Low levels of a sum of two powers in two dimensions, bounded by tangent power laws

In the continuum in two dimensions, H = −∇² + V(r) (ħ = 1, mass ½), with V(r) = r² + 4√r. A level (n,ℓ) has n radial nodes and angular momentum ℓ. Bound (0,0), (0,1), (0,2), (1,1), (0,3), (2,0), (1,2), (0,4) and (2,1), with errors relative to each level's kinetic energy.

Bounds are rounded outwards (lower ones down, upper ones up). Errors and gaps come from the printed numbers.

Here V′ = 2/√r + 2r is positive, and V″ = 2 − 1/r^(3/2). If V is a convex function of h(r), each tangent c + a h lies below V and bounds every level from below, by min–max. Concavity gives upper bounds. Any contact radius t is valid. The tables round the best t, and give the tangent's a and c, the level in the potential a h, and the bound that results. Errors are measured from the middle of the node count's intervals, in the last table.

For h = −1/r, rV″ + 2V′ = 3/√r + 6r is positive, so V is convex in h. Then a = 2t^(3/2) + 2t³ and c = 6√t + 3t². The Coulomb levels give E ≥ c − 0.25a²/N², with N = n + ℓ + 0.5. This is best where t³V′ = 2t^(5/2) + 2t⁴ equals 2N².
level | N | t | a | c | level of a h | lower | error
(0,0) | 0.5 | 0.51 | 0.9937 | 5.065 | −0.987 | 4.07 | 91%
(0,1) | 1.5 | 1.04 | 4.371 | 9.364 | −2.123 | 7.24 | 44%
(0,2) | 2.5 | 1.41 | 8.955 | 13.089 | −3.208 | 9.88 | 30%
(1,1) | 2.5 | 1.41 | 8.955 | 13.089 | −3.208 | 9.88 | 70%
(0,3) | 3.5 | 1.71 | 14.473 | 16.618 | −4.275 | 12.34 | 23%
(2,0) | 2.5 | 1.41 | 8.955 | 13.089 | −3.208 | 9.88 | 96%
(1,2) | 3.5 | 1.71 | 14.473 | 16.618 | −4.275 | 12.34 | 56%
(0,4) | 4.5 | 1.96 | 20.547 | 19.925 | −5.212 | 14.71 | 18%
(2,1) | 3.5 | 1.71 | 14.473 | 16.618 | −4.275 | 12.34 | 79%

For h = r², rV″ − V′ = −3/√r is negative, so V is concave in h. Then a = 1/t^(3/2) + 1 and c = 3√t. The oscillator gives E ≤ c + M√a, with M = 4n + 2ℓ + 2. This is best where t³V′ = 2t^(5/2) + 2t⁴ equals 0.5M².
level | M | t | a | c | level of a h | upper | error
(0,0) | 2 | 0.8 | 2.3975 | 2.6833 | 3.0968 | 5.79 | 24%
(0,1) | 4 | 1.23 | 1.733 | 3.327 | 5.266 | 8.60 | 8.6%
(0,2) | 6 | 1.56 | 1.5132 | 3.747 | 7.381 | 11.13 | 4.5%
(1,1) | 8 | 1.84 | 1.4007 | 4.069 | 9.468 | 13.54 | 8.5%
(0,3) | 8 | 1.84 | 1.4007 | 4.069 | 9.468 | 13.54 | 2.8%
(2,0) | 10 | 2.1 | 1.328603 | 4.347 | 11.527 | 15.88 | 9.4%
(1,2) | 10 | 2.1 | 1.328603 | 4.347 | 11.527 | 15.88 | 6.0%
(0,4) | 10 | 2.1 | 1.328603 | 4.347 | 11.527 | 15.88 | 2.0%
(2,1) | 12 | 2.3 | 1.2867 | 4.550 | 13.612 | 18.17 | 7.4%

For h = √r, rV″ + V′/2 = 3r is positive, so V is convex in h. Then a = 4 + 4t^(3/2) and c = −3t². By scaling, E ≥ c + ε a^(4/5), where ε is a node-count bound for −∇² + √r.
level | ε | t | a | c | level of a h | lower | error
(0,0) | 1.5157 | 0.7 | 6.343 | −1.470 | 6.644 | 5.17 | 17%
(0,1) | 2.0862 | 1.16 | 8.9974 | −4.037 | 12.096 | 8.05 | 13%
(0,2) | 2.4885 | 1.5 | 11.3485 | −6.750 | 17.374 | 10.62 | 9.4%
(1,1) | 2.7077 | 1.69 | 12.788 | −8.568 | 20.799 | 12.23 | 19%
(0,3) | 2.8118 | 1.78 | 13.499 | −9.505 | 22.554 | 13.04 | 7.8%
(2,0) | 2.928 | 1.89 | 14.3933 | −10.716 | 24.723 | 14.00 | 24%
(1,2) | 2.9914 | 1.95 | 14.892 | −11.408 | 25.956 | 14.54 | 17%
(0,4) | 3.0874 | 2 | 15.3137 | −12.000 | 27.394 | 15.39 | 6.5%
(2,1) | 3.1707 | 2.1 | 16.173 | −13.230 | 29.389 | 16.15 | 23%

A validated node count gives the true levels. They are shown with the gap between the best bounds above, the uncertified kinetic energy and mean radius, and the local power 1 + rV″/V′ there:
level | E between | envelope gap | ⟨T⟩ | ⟨r⟩ | power
(0,0) | 5.430 and 5.431 | 42% | 1.49 | 0.722 | 1.07
(0,1) | 8.375 and 8.376 | 21% | 2.60 | 1.16 | 1.33
(0,2) | 10.965 and 10.966 | 14% | 3.67 | 1.50 | 1.47
(1,1) | 13.140 and 13.141 | 28% | 4.68 | 1.69 | 1.53
(0,3) | 13.406 and 13.407 | 11% | 4.72 | 1.78 | 1.56
(2,0) | 15.342 and 15.343 | 33% | 5.69 | 1.89 | 1.58
(1,2) | 15.533 and 15.534 | 23% | 5.73 | 1.94 | 1.59
(0,4) | 15.762 and 15.763 | 8.5% | 5.76 | 2.03 | 1.61
(2,1) | 17.672 and 17.673 | 30% | 6.74 | 2.10 | 1.63

Of the eight steps between these levels in order of energy, the envelopes prove (0,0) < (0,1), (0,1) < (0,2), (0,2) < (1,1), (0,3) < (2,0) and (0,4) < (2,1).